Free energy of the spin-½ Kitaev–Heisenberg model on the honeycomb lattice at T = 10

The infinite honeycomb lattice has sites A and B in each cell (x,y). With a bare letter meaning cell 0, the bonds of type 1 are the translates of A–B; those of type 2 are the translates of A–B(−1,0); those of type 3 are the translates of A–B(0,−1). Each site has Pauli matrices X, Y, Z, and H is the sum of −5 XᵢXⱼ − YᵢYⱼ − ZᵢZⱼ over bonds of type 1, −XᵢXⱼ − 5 YᵢYⱼ − ZᵢZⱼ over bonds of type 2 and −XᵢXⱼ − YᵢYⱼ − 5 ZᵢZⱼ over bonds of type 3. Bound f = −T ln tr e^(−H/T) per site.

Bounds are rounded outwards (lower ones down, upper ones up). Gaps and their scale Δ come from the printed numbers, and Δ is rounded up.

Cover the lattice with copies of a tile of N sites. The product of their Gibbs states gives Nf ≤ −T ln tr e^(−H_tile/T) + ⟨cut bonds⟩ (Gibbs–Bogoliubov). For a lower bound, put bonds related by H's symmetries in one class, and divide each coupling in the tile by the share of its class that the tiles keep. H is then the mean of that tiling's symmetric images, and as f is concave in H, Nf is at least the scaled tile's free energy.

The tile 1 = A, 2 = B has these levels.
even number of ↓: on ↑↑, ↓↓, [−1, −4; −4, −1] gives −5, 3
odd number of ↓: on ↑↓, ↓↑, [1, −6; −6, 1] gives −5, 7
The trace is 2e^(1/2) + e^(−3/10) + e^(−7/10) ≈ 4.5348, and the cut bonds average zero, so f ≤ −7.5589. Scaling 1–2 by 3 makes the trace 2e^(3/2) + e^(−9/10) + e^(−21/10) ≈ 9.4924, so f ≥ −11.2525.

The tile 1 = B(0,−1), 2 = A, 3 = B, 4 = A(0,1), repeated by (1,0) and (0,2), has these levels.
even number of ↓: the characteristic polynomial has the factor E⁴ − 270E² − 360E + 13941, and the levels are −11.831, −1 − 2√29, −10.678, 1 − 2√34, 7.214, −1 + 2√29, 1 + 2√34, 15.295
odd number of ↓: −7, −1 − 2√5, 1 − 2√10, −3, 5 − 2√2, −1 + 2√5, 1 + 2√10, 5 + 2√2
With them unrounded, the trace is e^(1.18) + e^(1.18) + e^(1.07) + e^(1.07) + e^(7/10) + … ≈ 22.9281, so f ≤ −7.8309. Scaling 1–2, 2–3, 3–4 by 2 makes the trace e^(2.37) + e^(2.35) + e^(2.14) + e^(2.13) + e^(7/5) + … ≈ 51.94, so f ≥ −9.8753.

These are the bounds from the most compact tiles found, with times that leave out that search.
N | bonds kept | f ≥ | f ≤ | time
2 | 1 of 3 | −11.2525 | −7.5589 | 0.01 s
4 | 3 of 6 | −9.8753 | −7.8309 | <0.01 s
6 | 6 of 9 | −9.2905 | −8.1057 | 0.01 s
10 | 11 of 15 | −9.0965 | −8.2035 | 0.5 s

Now order the sites by y, then x, then letter. Give each a shield, a few earlier sites, and let h be its bonds to earlier sites. By strong subadditivity, f is at least the mean over sites of ⟨h⟩ − T[S(site and shield) − S(shield)]. Each term alone is at least −T ln λmax(R), where R is e^(−h/T) traced over the site.
A has the earlier neighbours B(−1,0), B(0,−1), and R has eigenvalues 2.352, 2.563 (×2), 2.715. Its shield then grows by B(1,−1), B(2,−1), B(3,−1).
B has the earlier neighbour A, and R = 2.267. Its shield then grows by B(1,−1), B(−1,0), B(2,−1), B(3,−1).
So −5 ln(2.715 × 2.267) gives f ≥ −9.09. The Markov entropy decomposition instead minimizes that mean over density matrices that agree wherever their images under H's symmetries overlap, with shields grown to k sites. Its gap to the best tiling's f ≤ −8.2035 is given relative to Δ = 1.80, the most that the best lower bound lets f lie below −T ln 2.
k | unknown averages | f ≥ | gap/Δ | time
1 | 4 | −8.8006 | 33% | 0.07 s
2 | 6 | −8.7688 | 31% | 0.05 s
3 | 29 | −8.7306 | 29% | 0.08 s
4 | 184 | −8.7299 | 29% | 0.3 s
5 | 865 | −8.7299 | 29% | 5 s

These are some uncertified averages in the density matrices that attain those bounds, with a dash where none of them holds the sites.
average | k = 1 | k = 2 | k = 5
⟨XX⟩ on A, B | 0.429 | 0.431 | 0.415
⟨YY⟩ on A, B | 0.075 | 0.055 | 0.053
⟨XX⟩ on B(−1,0), B(0,−1) | 0.049 | 0.027 | 0.007
⟨XX⟩ on A, B(1,−1) | – | 0.057 | 0.005

For comparison, the high-temperature series −T ln 2 − (81/4)T⁻¹ + (15/2)T⁻² + (3339/8)T⁻³ is no bound. It is set beside the bounds on f here.
T | k = 4 ≥ | tiles ≤ | series
40 | −28.225 | −28.090 | −28.221
20 | −14.835 | −14.567 | −14.805
10 | −8.730 | −8.203 | −8.464
5 | −6.405 | −5.451 | −3.877
5/2 | −5.733 | −4.321 | 18.079